Blume–Capel model on the three-layer bcc(100) film, with J₁, J₂, h and D

The infinite three-layer bcc(100) film consists of the integer points (x, y, z) with x ≡ y ≡ z mod 2 and z = 0, 2 (type A) or 1 (type B), with metric R² = x² + y² + z². Each site has a spin S = 0 or ±1, and H = Σ J SᵢSⱼ + Σ D Sᵢ² − Σ h Sᵢ, counting each pair once, with couplings labelled by symmetry class.

class | R² | example | pairs per site
1 | 3 | (0,0,0) to (1,1,1), A–B | 8/3
2 | 4 | (0,0,0) to (2,0,0), A–A, Δz = 0 | 4/3

Bound the ground-state energy per site, E₀, for (J₁, J₂, h, D) = (8, 9, 36, 1), (10, 10, 77, 11) and (6, 5, 2, 8).

With spatial averages M = ⟨S⟩, Q = ⟨S²⟩ and C = ⟨SᵢSⱼ⟩, the energy per site is E = (8/3)J₁C₁ + (4/3)J₂C₂ − (2/3)hM_A − (1/3)hM_B + (2/3)DQ_A + (1/3)DQ_B. An inequality that holds in every state of a small cluster can be averaged over all the cluster's symmetry images. That makes it a linear constraint on these moments in any configuration, periodic or not. Below, a, b, c, … are the values on a cluster's sites, in order, and brackets give the classes of their pairs. Each step adds a constraint that the last optimum violates, and minimizes E again. The steps were picked from a wider search, with the final certificate known.

For (8, 9, 36, 1), E = −24M_A − 12M_B + (2/3)Q_A + (1/3)Q_B + (64/3)C₁ + 12C₂. Term by term, E ≥ −208/3 at the moments (M_A, M_B, Q_A, Q_B, C₁, C₂) = (1, 1, 0, 0, −1, −1).
On the site a (0,0,0) [type A], the integer N = a has ⟨N⟩ = M_A and ⟨N²⟩ = Q_A, so N(N−1) ≥ 0 gives L₁ = −M_A + Q_A ≥ 0. It was −1 at the last optimum; now linear programming gives E ≥ −206/3 at (1, 1, 1, 0, −1, −1).
On (1,1,1) [type B], (a)(a−1) ≥ 0 gives L₂ = −M_B + Q_B ≥ 0. It was −1; now E ≥ −205/3 at (1, 1, 1, 1, −1, −1).
On (0,0,0), (1,1,1) [types AB; in class 1], (a+b)(a+b−1) ≥ 0 gives L₃ = −M_A − M_B + Q_A + Q_B + 2C₁ ≥ 0. It was −2; now E ≥ −47 at (1, 1, 1, 1, 0, −1).
On (0,0,0), (2,0,0) [types AA; in class 2], (a+b)(a+b−1) ≥ 0 gives L₄ = −M_A + Q_A + C₂ ≥ 0. It was −1; now E ≥ −35 at (1, 1, 1, 1, 0, 0).
On the sites of L₃, (a+b−1)(a+b−2) ≥ 0 gives L₅ = 2 − 3M_A − 3M_B + Q_A + Q_B + 2C₁ ≥ 0. It was −2; now E ≥ −101/3 at (1, 0, 1, 1, −1/2, 0).
On the sites of L₃, −a − b + ab ≥ −1 in all 3² states, so L₆ = 1 − M_A − M_B + C₁ ≥ 0. It was −1/2; now E ≥ −97/3 at (1, −1, 1, 1, −1, 0).
On the sites of L₄, −a − b + ab ≥ −1 in all 3² states, so L₇ = 1 − 2M_A + C₂ ≥ 0. It was −1, but (0, 0, 1, 1, −1, −1) still reaches −97/3.
On the triangle a (0,0,0), b (2,0,0), c (1,1,1) [types AAB; ac, bc in class 1; ab in 2], (a+b+c)(a+b+c−1) ≥ 0 gives L₈ = −2M_A − M_B + 2Q_A + Q_B + 4C₁ + 2C₂ ≥ 0. It was −3; now E ≥ −23 at (0, 1, 1, 1, 0, −1).
The certificate is E + 23 = (64/9)L₆ + (44/9)L₇ + (32/9)L₈ + (4/3)(1 − M_B) + (58/9)(1 − Q_A) + (29/9)(1 − Q_B), in which no term is negative. From above, a search of periodic cells suggests S = −1 where x + y + z ≡ 0 mod 4; otherwise S = +1 (6-site cell). Per cell SᵢSⱼ sums to 0 over 16 and −8 over 8 pairs, which matches the optimum, so E₀ = −23.
Relative to the ordering energy (a uniformly random configuration’s energy minus this one’s), 2/3 + 23 = 71/3, the gap went 196%, 193%, 192%, 101%, 51%, 45%, 39%, 39%, 0, and dropping one constraint reopens it to 11% (L₆), 13% (L₇) or 39% (L₈). For general couplings the multipliers are (8J₁ − 16J₂ + 4h)/9 on L₆, (4J₂ + 2h − 8J₁)/9 on L₇, (4J₁ + 4J₂ − h)/9 on L₈, (4J₂ − 4J₁)/3 on (1 − M_B), (8J₁ + 8J₂ − 2h − 6D)/9 on (1 − Q_A) and (4J₁ + 4J₂ − h − 3D)/9 on (1 − Q_B). Varying D alone, the proof holds for D ≤ 32/3.

For (10, 10, 77, 11), E = −(154/3)M_A − (77/3)M_B + (22/3)Q_A + (11/3)Q_B + (80/3)C₁ + (40/3)C₂. With L₁ to L₈, E ≥ −33 at (1/2, 1/2, 1/2, 1/2, 0, 0).
On the sites of L₈, (a+b+c−1)(a+b+c−2) ≥ 0 gives L₉ = 2 − 6M_A − 3M_B + 2Q_A + Q_B + 4C₁ + 2C₂ ≥ 0. It was −1; now E ≥ −92/3 at (1, 0, 1, 0, 0, 1).
The certificate is E + 92/3 = (8/3)L₁ + (4/3)L₂ + (52/3)L₆ + (26/3)L₇ + (7/3)L₉. Take S = +1 on type A and S = 0 on type B. Per cell SᵢSⱼ sums to 0 over 8 and 4 over 4 pairs, which matches the optimum, so E₀ = −92/3.
Relative to the ordering energy, 22/3 + 92/3 = 38, the gap went 6.1%, 0, and dropping one constraint reopens it to 2.3% (L₁), 13% (L₆), 23% (L₇) or 6.1% (L₉). Dropping just L₂ costs nothing. For general couplings the multipliers are (h + D − 4J₁ − 4J₂)/3 on L₁, (h + D − 8J₁)/6 on L₂, (4J₁ − 4J₂)/3 on L₃, (2h − 8J₂ − 2D)/3 on L₆, (h − 4J₂ − D)/3 on L₇ and (8J₂ − h + D)/6 on L₉. Varying h alone, the proof holds for 69 ≤ h ≤ 91. Below 69 the structure is beaten by S = +1 on type A and S = −1 on type B, with moments (1, −1, 1, 1, −1, 1). Above 91 it is beaten by S = +1 everywhere, with moments (1, 1, 1, 1, 1, 1).

For (6, 5, 2, 8), E = −(4/3)M_A − (2/3)M_B + (16/3)Q_A + (8/3)Q_B + 16C₁ + (20/3)C₂. With L₁ to L₉, E ≥ −38/3 at (−1, −1, 1, 1, −1, −1).
On the sites of L₃, (a+b)(a+b+1) ≥ 0 gives L₁₀ = M_A + M_B + Q_A + Q_B + 2C₁ ≥ 0. It was −2; now E ≥ −74/9 at (−1, 1/3, 1, 1, −2/3, −1).
On the sites of L₈, (a+b+c)(a+b+c+1) ≥ 0 gives L₁₁ = 2M_A + M_B + 2Q_A + Q_B + 4C₁ + 2C₂ ≥ 0. It was −10/3; now E ≥ −14/3 at (0, 0, 1, 1, −1, 1/2).
On the sites of L₈, a² + b² + 2c² + 2ab + 3ac + 3bc ≥ 0 in all 3³ states, so L₁₂ = Q_A + Q_B + 3C₁ + C₂ ≥ 0. It was −1/2; now E ≥ −10/3 at (1/4, −1/2, 1, 1, −1/2, −1/2).
On the sites of L₈, ab + ac + bc ≥ −1 in all 3³ states, so L₁₃ = 1 + 2C₁ + C₂ ≥ 0. It was −1/2; now E ≥ −8/3 at (1/2, −1, 1/2, 1, −1/2, 0).
The certificate is E + 8/3 = L₈ + (1/3)L₁₁ + (8/3)L₁₂ + (4/3)L₁₃ + (4/3)(1 − Q_B). Take S = −1 where 2x + 2y + z ≡ 1, 5 mod 8; S = +1 for 0, 2; otherwise S = 0 (6-site cell). Per cell SᵢSⱼ sums to −8 over 16 and 0 over 8 pairs, which matches the optimum, so E₀ = −8/3.
Relative to the ordering energy, 16/3 + 8/3 = 8, the gap went 125%, 69%, 25%, 8.3%, 0, and dropping one constraint reopens it to 13% (L₈), 8.3% (L₁₁), 8.3% (L₁₂) or 8.3% (L₁₃). The simpler choice of S = +1 on type A and S = −1 on type B has moments (1, −1, 1, 1, −1, 1), so the certificate's nonzero term is L₁₁ = 2, and it lies (1/3)·2 = 2/3 above the lower bound.

The searches whose results were kept took 0.2 s.